Weighted clusters for the mixed-field Ising antiferromagnet on the J₁–J₂ diamond lattice, J = (1, 0.8), g = 10, h = 5

Spins 1/2 with Pauli matrices X, Y, Z sit on the infinite J₁–J₂ diamond lattice. Its 3D cell has two sites (A1, A2), and A2(1,0,0) is A2 shifted by (1,0,0) cells. Each cell's 16 bonds form two symmetry classes:
class 1, J₁ = 1: A1–A2, A1–A2(1,0,0), A1–A2(0,1,0), A1–A2(0,0,−1) (first neighbours, making a connected net)
class 2, J₂ = 0.8: A1–A1(1,0,0), A1–A1(0,1,0), A1–A1(0,0,1), A1–A1(1,−1,0), A1–A1(1,0,1), A1–A1(0,1,1), A2–A2(1,0,0), A2–A2(0,1,0), A2–A2(0,0,1), A2–A2(1,−1,0), A2–A2(1,0,1), A2–A2(0,1,1) (second neighbours, making separate nets)
H = Σ J ZᵢZⱼ − h Σ Xᵢ − g Σ Zᵢ counts each bond once, with g = 10 and h = 5. Bound the ground-state energy per site, e.

Bounds are rounded outwards (lower ones down, upper ones up). Unless stated otherwise, gaps and percentages come from the printed numbers.

Let z₁, z₂ be the means of ⟨ZZ⟩ over each class, x that of ⟨X⟩ over the sites and m that of ⟨Z⟩ over the sites. Then e = 2z₁ + 4.8 z₂ − 5x − 10m. A site's X term anticommutes with its half of its bonds plus its Z term, of norm 16.8. Their squares add, so e ≥ −√(5² + 16.8²) ≥ −17.5283.

Any state bounds e from above. These repeat a unit along the given cell vectors, perhaps with commuting or disjoint gates on top, so that interval arithmetic can evaluate them on the infinite lattice.
optimized unit | repeated by | e ≤
two unentangled spins | (1,0,0) (0,1,0) (0,0,1) | −7.6324
two spins with 16 commuting gates exp(−iθSᶻSᶻ), one a bond, in local axes | (1,0,0) (0,1,0) (0,0,1) | −7.7343
one 16-site cluster | (2,−1,0) (1,0,2) (0,2,0) | −7.6854
one 16-site cluster joined by four 4-site gates | (2,0,0) (1,0,2) (1,−2,0) | −7.7097

For Anderson's cluster bound, spread one cell's total couplings, 4 for z₁, 9.6 for z₂, −10 for x and −20 for m, over the matching terms in a cluster, to make an operator W. Averaged over its symmetry copies, ⟨W⟩ = 2e in the ground state, so e ≥ λ/2 for its lowest eigenvalue λ. The weights can be tuned, and other terms added with weights that cancel over equivalent places, since neither changes that average. These are six of 50 clusters tried with tuned weights, each the best trade-off of bound and simplicity in its size range, except IV, picked as a weaker contrast:
I, A1 with four of its 16 neighbours: A1, A2, A2(1,0,0), A2(0,1,0), A2(0,0,−1)
II, a triangle with four of its 30 neighbours: A1, A2, A1(0,0,1), A1(−1,0,0), A1(0,−1,0), A1(1,0,1), A1(0,1,1)
III, a triangle with six of its 30 neighbours: A1, A2, A1(0,0,1), A2(0,0,1), A2(0,0,−1), A2(1,0,0), A2(0,1,0), A2(1,0,1), A2(0,1,1)
IV, a class-2 tetrahedron with six of its 34 neighbours: A1, A1(1,0,0), A1(0,1,0), A1(0,0,−1), A2(1,0,0), A2(0,1,0), A2(0,0,−1), A2(1,1,0), A2(1,0,−1), A2(0,1,−1)
V, a triangle with eight of its 30 neighbours: A1, A2, A1(0,0,1), A2(0,0,1), A2(0,0,−1), A2(1,0,0), A2(0,1,0), A2(1,0,1), A2(0,1,1), A2(1,−1,0), A2(−1,1,0)
VI, a triangle with ten of its 30 neighbours: A1, A2, A1(0,0,1), A1(−1,0,0), A1(0,−1,0), A2(0,0,1), A2(0,0,−1), A2(1,−1,0), A2(−1,1,0), A2(1,0,0), A2(0,1,0), A2(1,0,1), A2(0,1,1)

The table has certified lower bounds on e, with the number of free weights in brackets. The gap is from a row's best bound to the best trial state's energy, relative to that energy's magnitude, 7.7343.
cluster | sites | bonds by class | equal weights | tuned weights | added pair terms | added three-site terms | gap | seconds
I | 5 | 4+6 | −8.0664 | −7.9733 (2) | −7.9733 (3) | none free | 3.1% | <0.1
II | 7 | 4+11 | −8.4193 | −7.9229 (11) | −7.8550 (32) | −7.8535 (88) | 1.5% | 1
III | 9 | 8+15 | −8.2392 | −7.8728 (13) | −7.8409 (42) | −7.8383 (196) | 1.3% | 21
IV | 10 | 12+18 | −7.9264 | −7.9146 (3) | −7.9126 (8) | −7.9098 (38) | 2.3% | 1
V | 11 | 8+21 | −8.5586 | −7.8495 (17) | −7.8082 (73) | not run | 0.96% | 11
VI | 13 | 12+26 | −8.5374 | −7.8240 (23) | not run | not run | 1.2% | 17
On V, tuned weights close 86% of the gap from −8.5586 and added pair terms 5.0%. The 9 sites of III beat the 10 of IV by 0.0715.

Number the sites of III from 1 to 9. Each row's terms share its weight evenly.
for | terms | equal weight | mean in a ground state of that W | tuned weight
z₁ | 1–2, 2–3 | 1 | −0.371 | 2.47
z₁ | 1–5, 3–4 | 1 | 0.468 | 0.46
z₁ | 1–6, 1–7, 3–8, 3–9 | 2 | 0.334 | 1.07
z₂ | 1–3 | 0.64 | 0.362 | 0.12
z₂ | 2–4, 2–5 | 1.28 | −0.433 | 2.28
z₂ | 2–6, 2–7, 2–8, 2–9 | 2.56 | −0.367 | 5.28
z₂ | 4–8, 4–9, 5–6, 5–7 | 2.56 | 0.407 | 1.03
z₂ | 6–7, 8–9 | 1.28 | 0.272 | 0.58
z₂ | 6–8, 7–9 | 1.28 | 0.261 | 0.31
x | 1, 3 | −20/9 | 0.741 | −0.58
x | 2 | −10/9 | 0.810 | −7.47
x | 4, 5 | −20/9 | 0.635 | −0.35
x | 6, 7, 8, 9 | −40/9 | 0.780 | −1.6
m | 1, 3 | −40/9 | 0.646 | −2.55
m | 2 | −20/9 | −0.499 | −9.54
m | 4, 5 | −40/9 | 0.756 | −2.18
m | 6, 7, 8, 9 | −80/9 | 0.580 | −5.73
Equal weights let m be −0.499 on site 2 but 0.756 on the equivalent site 4. Tuning gives these two terms the weights −9.5 and −1.1, and both means become 0.480 in a mixture of the tuned W's lowest states. With these rounded weights, interval Cholesky factorization proves W ≥ −15.7457, so e ≥ −7.8729. The table's −7.8728 comes from a separate certificate, with the weights tuned to seven decimals.

That optimum still tells apart operators that the lattice makes equivalent. Added terms equalize the sets (a) and (b) in turn, each the best of up to four tried, using 13 of the 29 further free weights.
set | added terms | mean just before its turn | weight
(a) | Y₁Y₃ | 0.048 | −0.3
(a) | Y₂Y₄, Y₂Y₅ | 0.085 | −0.44
(a) | Y₂Y₆, Y₂Y₇, Y₂Y₈, Y₂Y₉ | 0.096 | 2
(a) | Y₄Y₈, Y₄Y₉, Y₅Y₆, Y₅Y₇ | 0.130 | 0.11
(a) | Y₆Y₇, Y₈Y₉ | 0.120 | 0.26
(a) | Y₆Y₈, Y₇Y₉ | 0.050 | −1.63
(b) | X₁Z₃, Z₁X₃ | 0.454 | 0.45
(b) | X₂Z₄, X₂Z₅ | 0.439 | −0.33
(b) | Z₂X₄, Z₂X₅ | 0.441 | 0.34
(b) | X₂Z₆, X₂Z₇, X₂Z₈, X₂Z₉ | 0.437 | −2.57
(b) | Z₂X₆, Z₂X₇, Z₂X₈, Z₂X₉ | 0.438 | −0.21
(b) | X₄Z₈, X₄Z₉, X₅Z₆, X₅Z₇ | 0.438 | 0.07
(b) | Z₅X₆, Z₅X₇, Z₄X₈, Z₄X₉ | 0.438 | 0
(b) | X₆Z₇, Z₆X₇, X₈Z₉, Z₈X₉ | 0.438 | −0.01
(b) | X₆Z₈, X₇Z₉, Z₆X₈, Z₇X₉ | 0.454 | 2.26
The 17 earlier weights are now 2.12, 0.34, 1.54, 0.02, 1.48, 5.23, 1.42, 1.42, 0.03, −0.71, −4.63, −0.34, −4.32, −2.82, −8, −1.53, −7.65. With this rounding, W ≥ −15.6939, so e ≥ −7.8470, a gain of 0.0259. With unrounded weights, the two steps bring 70% and 30% of the gain. The table's −7.8409 comes from a separate certificate, with all 42 free weights tuned to seven decimals.

The best lower bound is the table's entry for V with added pair terms, whose certificate isn't printed. So −7.8082 ≤ e ≤ −7.7343, which is 0.1019 to 0.1758 below the unentangled state's −7.6324.
uncertified mean | optimum of cluster V | best trial state | difference × coefficient in e
z₁ | 0.1834 | 0.2200 | 0.0732
z₂ | 0.1902 | 0.2251 | 0.1675
x | 0.8402 | 0.8510 | −0.0540
m | 0.4887 | 0.5000 | −0.1130
The last column adds up to 0.0737, which differs from cluster V's gap of 0.0739 owing to rounding.

Retuning cluster V, without added terms, at other values of g gives these bounds, beside its uncertified means:
g | e ≥ | z₁ | z₂ | x | m
4 | −5.8071 | −0.07 | −0.06 | 0.92 | 0.20
6 | −6.2962 | −0.01 | −0.002 | 0.90 | 0.29
8 | −6.9780 | 0.07 | 0.08 | 0.87 | 0.39
12 | −8.9063 | 0.28 | 0.28 | 0.79 | 0.57
14 | −10.1412 | 0.40 | 0.41 | 0.73 | 0.66
18 | −13.0826 | 0.63 | 0.63 | 0.59 | 0.80
Used as a trial state at another g, the original ground state has energy e + (−m)(g − 10), which can't be below that row's bound. Since e ≤ −7.7343, g = 12 gives m ≤ (−8.9063 + 7.7343)/(−2) ≤ 0.586 and g = 8 gives m ≥ (−6.9780 + 7.7343)/2 ≥ 0.378.